The order of levels in a quartic-plus-sextic potential in two dimensions

(a) A particle in two dimensions has H = −∇² + V with V = r⁶/2 + 2r⁴ (ħ²/2m = 1). Let E(n, ℓ) be the level with n radial nodes and angular momentum ℓ ≥ 0. Place E(1, 0) among the nodeless levels E(0, ℓ).
(b) As in (a), with V = 4r⁶ + 2r⁴.
(c) As in (a), with V = 9r⁶ + 2r⁴.

Bounds are rounded outwards (lower ones down, upper ones up). Percentages come from the rounded numbers as printed.

(a) Sector ℓ = 0. Here ∇²ψ = ψ″ + ψ′/r, with weight r. The harmonic potential V₀ = 25r²/4 has levels eₙ = (5/2)(4n + 2). Since
  V − V₀ + 19/5 = r⁶/2 + 2r⁴ − 25r²/4 + 19/5 = (1/2)r²(r² − 1)² + 3(r² − 9/8)² + 1/320 ≥ 0
min–max gives E(1, 0) ≥ 15 − 19/5 = 56/5.

Take φ = e^(−3r²/2) and the orthogonal χ = (r² − 1/3)φ. Matrix elements are taken as (g, Hh) = ∫(g′h′ + Vgh). Averaging over the normalized φ², ⟨rⁿ⁺²⟩/⟨rⁿ⟩ = (n + 2)/6, so ⟨r²⟩ = 1/3, ⟨r⁴⟩ = 2/9, ⟨r⁶⟩ = 2/9, ⟨r⁸⟩ = 8/27 and ⟨r¹⁰⟩ = 40/81. Then
  (φ, Hφ) = ⟨r⁶/2 + 2r⁴ + 9r²⟩ = 1/9 + 4/9 + 3 = 32/9
  (φ, Hχ) = ⟨r⁸/2 + 11r⁶/6 + 25r⁴/3 − 9r²⟩ = 4/27 + 11/27 + 50/27 − 3 = −16/27
  (χ, Hχ) = ⟨r¹⁰/2 + 5r⁸/3 + 139r⁶/18 − 160r⁴/9 + 9r²⟩ = 20/81 + 40/81 + 139/81 − 320/81 + 3 = 122/81
  ‖χ‖² = ⟨r⁴ − 2r²/3 + 1/9⟩ = 2/9 − 2/9 + 1/9 = 1/9
The Ritz values solve (E − 32/9)(E − 122/9) = 256/81, so E(0, 0) ≤ 77/9 − √(5² + 256/81) = 77/9 − √2281/9 < 3.25 and E(1, 0) ≤ 77/9 + √(5² + 256/81) = 77/9 + √2281/9 < 13.87.

Sector ℓ = 1, where ψ = rf(r) times a harmonic and the weight is r³. The state f = e^(−ar²/2) has ⟨rⁿ⁺²⟩/⟨rⁿ⟩ = (n + 4)/(2a), and kinetic energy 2a. So ⟨H⟩ = 2a + 12/a³ + 12/a², which has a minimum near a = 2.66, and a = 3 gives E(0, 1) ≤ 6 + 4/9 + 4/3 = 70/9 < 7.78.

Sector ℓ = 3, where ψ = r³f(r) times a harmonic and the weight is r⁷. Here H ≥ inf U with U = V + div W − W² and div W = W′ + 7W/r. For W = 3r,
  div W = 24 and W² = 9r²
  U = r⁶/2 + 2r⁴ − 9r² + 24
  U − 133/8 = r⁶/2 + 2r⁴ − 9r² + 59/8 = (r² − 3/2)²(r²/2 + 47/16) + (9/16)(r² − 7/6)² ≥ 0
so E(0, 3) ≥ 133/8 > 16.62.

So E(0, 1) < E(1, 0) < E(0, 3), with 11.20 ≤ E(1, 0) ≤ 13.87, a width of 26% of its numerical height above E(0, 0). These bounds don't place E(0, 2). Numerically (uncertified), E(1, 0) ≈ 13.594, E(0, 0) ≈ 3.223, E(0, 1) ≈ 7.518, E(0, 2) ≈ 12.595 and E(0, 3) ≈ 18.313.

(b) Sector ℓ = 0. Here ∇²ψ = ψ″ + ψ′/r, with weight r. The harmonic potential V₀ = 9r² has levels eₙ = 3(4n + 2). Since
  V − V₀ + 4 = 4r⁶ + 2r⁴ − 9r² + 4 = 4r²(r² − 3/4)² + 8(r² − 45/64)² + 23/512 ≥ 0
min–max gives E(1, 0) ≥ 18 − 4 = 14.

Take φ = e^(−2r²) and the orthogonal χ = (r² − 1/4)φ. Averaging over the normalized φ², ⟨rⁿ⁺²⟩/⟨rⁿ⟩ = (n + 2)/8, so ⟨r²⟩ = 1/4, ⟨r⁴⟩ = 1/8, ⟨r⁶⟩ = 3/32, ⟨r⁸⟩ = 3/32 and ⟨r¹⁰⟩ = 15/128. Then
  (φ, Hφ) = ⟨4r⁶ + 2r⁴ + 16r²⟩ = 3/8 + 1/4 + 4 = 37/8
  (φ, Hχ) = ⟨4r⁸ + r⁶ + 31r⁴/2 − 12r²⟩ = 3/8 + 3/32 + 31/16 − 3 = −19/32
  (χ, Hχ) = ⟨4r¹⁰ + 61r⁶/4 − 191r⁴/8 + 9r²⟩ = 15/32 + 183/128 − 191/64 + 9/4 = 149/128
  ‖χ‖² = ⟨r⁴ − r²/2 + 1/16⟩ = 1/8 − 1/8 + 1/16 = 1/16
The Ritz values solve (E − 37/8)(E − 149/8) = 361/64, so E(0, 0) ≤ 93/8 − √(7² + 361/64) = 93/8 − √3497/8 < 4.24 and E(1, 0) ≤ 93/8 + √(7² + 361/64) = 93/8 + √3497/8 < 19.02.

Sector ℓ = 1, where ψ = rf(r) times a harmonic and the weight is r³. The state f = e^(−ar²/2) has ⟨rⁿ⁺²⟩/⟨rⁿ⟩ = (n + 4)/(2a), and kinetic energy 2a. So ⟨H⟩ = 2a + 96/a³ + 12/a², which has a minimum near a = 3.71, and a = 4 gives E(0, 1) ≤ 8 + 3/2 + 3/4 = 41/4 = 10.25.

Sector ℓ = 3, where ψ = r³f(r) times a harmonic and the weight is r⁷. Here H ≥ inf U with U = V + div W − W² and div W = W′ + 7W/r. For W = 4r,
  div W = 32 and W² = 16r²
  U = 4r⁶ + 2r⁴ − 16r² + 32
  U − 22 = 4r⁶ + 2r⁴ − 16r² + 10 = (r² − 1)²(4r² + 10) ≥ 0
so E(0, 3) ≥ 22.

So E(0, 1) < E(1, 0) < E(0, 3), with 14.00 ≤ E(1, 0) ≤ 19.02, a width of 35% of its numerical height above E(0, 0). These bounds don't place E(0, 2). Numerically (uncertified), E(1, 0) ≈ 18.398, E(0, 0) ≈ 4.154, E(0, 1) ≈ 9.884, E(0, 2) ≈ 16.814 and E(0, 3) ≈ 24.751.

(c) Sector ℓ = 0. Here ∇²ψ = ψ″ + ψ′/r, with weight r. The harmonic potential V₀ = 16r² has levels eₙ = 4(4n + 2). Since
  V − V₀ + 43/6 = 9r⁶ + 2r⁴ − 16r² + 43/6 = (r² − 2/3)²(9r² + 6) + 8(r² − 3/4)² ≥ 0
min–max gives E(1, 0) ≥ 24 − 43/6 = 101/6.

Take φ = e^(−5r²/2) and the orthogonal χ = (r² − 1/5)φ. Averaging over the normalized φ², ⟨rⁿ⁺²⟩/⟨rⁿ⟩ = (n + 2)/10, so ⟨r²⟩ = 1/5, ⟨r⁴⟩ = 2/25, ⟨r⁶⟩ = 6/125, ⟨r⁸⟩ = 24/625 and ⟨r¹⁰⟩ = 24/625. Then
  (φ, Hφ) = ⟨9r⁶ + 2r⁴ + 25r²⟩ = 54/125 + 4/25 + 5 = 699/125
  (φ, Hχ) = ⟨9r⁸ + r⁶/5 + 123r⁴/5 − 15r²⟩ = 216/625 + 6/625 + 246/125 − 3 = −423/625
  (χ, Hχ) = ⟨9r¹⁰ − 8r⁸/5 + 614r⁶/25 − 748r⁴/25 + 9r²⟩ = 216/625 − 192/3125 + 3684/3125 − 1496/625 + 9/5 = 2717/3125
  ‖χ‖² = ⟨r⁴ − 2r²/5 + 1/25⟩ = 2/25 − 2/25 + 1/25 = 1/25
The Ritz values solve (E − 699/125)(E − 2717/125) = 178929/15625, so E(0, 0) ≤ 1708/125 − √((1009/125)² + 178929/15625) < 4.92 and E(1, 0) ≤ 1708/125 + √((1009/125)² + 178929/15625) < 22.42.

Sector ℓ = 1, where ψ = rf(r) times a harmonic and the weight is r³. The state f = e^(−ar²/2) has ⟨rⁿ⁺²⟩/⟨rⁿ⟩ = (n + 4)/(2a), and kinetic energy 2a. So ⟨H⟩ = 2a + 216/a³ + 12/a², which has a minimum near a = 4.41, and a = 4 gives E(0, 1) ≤ 8 + 27/8 + 3/4 = 97/8 < 12.13.

Sector ℓ = 3, where ψ = r³f(r) times a harmonic and the weight is r⁷. Here H ≥ inf U with U = V + div W − W² and div W = W′ + 7W/r. For W = 5r,
  div W = 40 and W² = 25r²
  U = 9r⁶ + 2r⁴ − 25r² + 40
  U − 51/2 = 9r⁶ + 2r⁴ − 25r² + 29/2 = (r² − 1)²(9r² + 2) + 18(r² − 5/6)² ≥ 0
so E(0, 3) ≥ 51/2 = 25.5.

So E(0, 1) < E(1, 0) < E(0, 3), with 16.83 ≤ E(1, 0) ≤ 22.42, a width of 33% of its numerical height above E(0, 0). These bounds don't place E(0, 2). Numerically (uncertified), E(1, 0) ≈ 21.721, E(0, 0) ≈ 4.841, E(0, 1) ≈ 11.583, E(0, 2) ≈ 19.781 and E(0, 3) ≈ 29.207.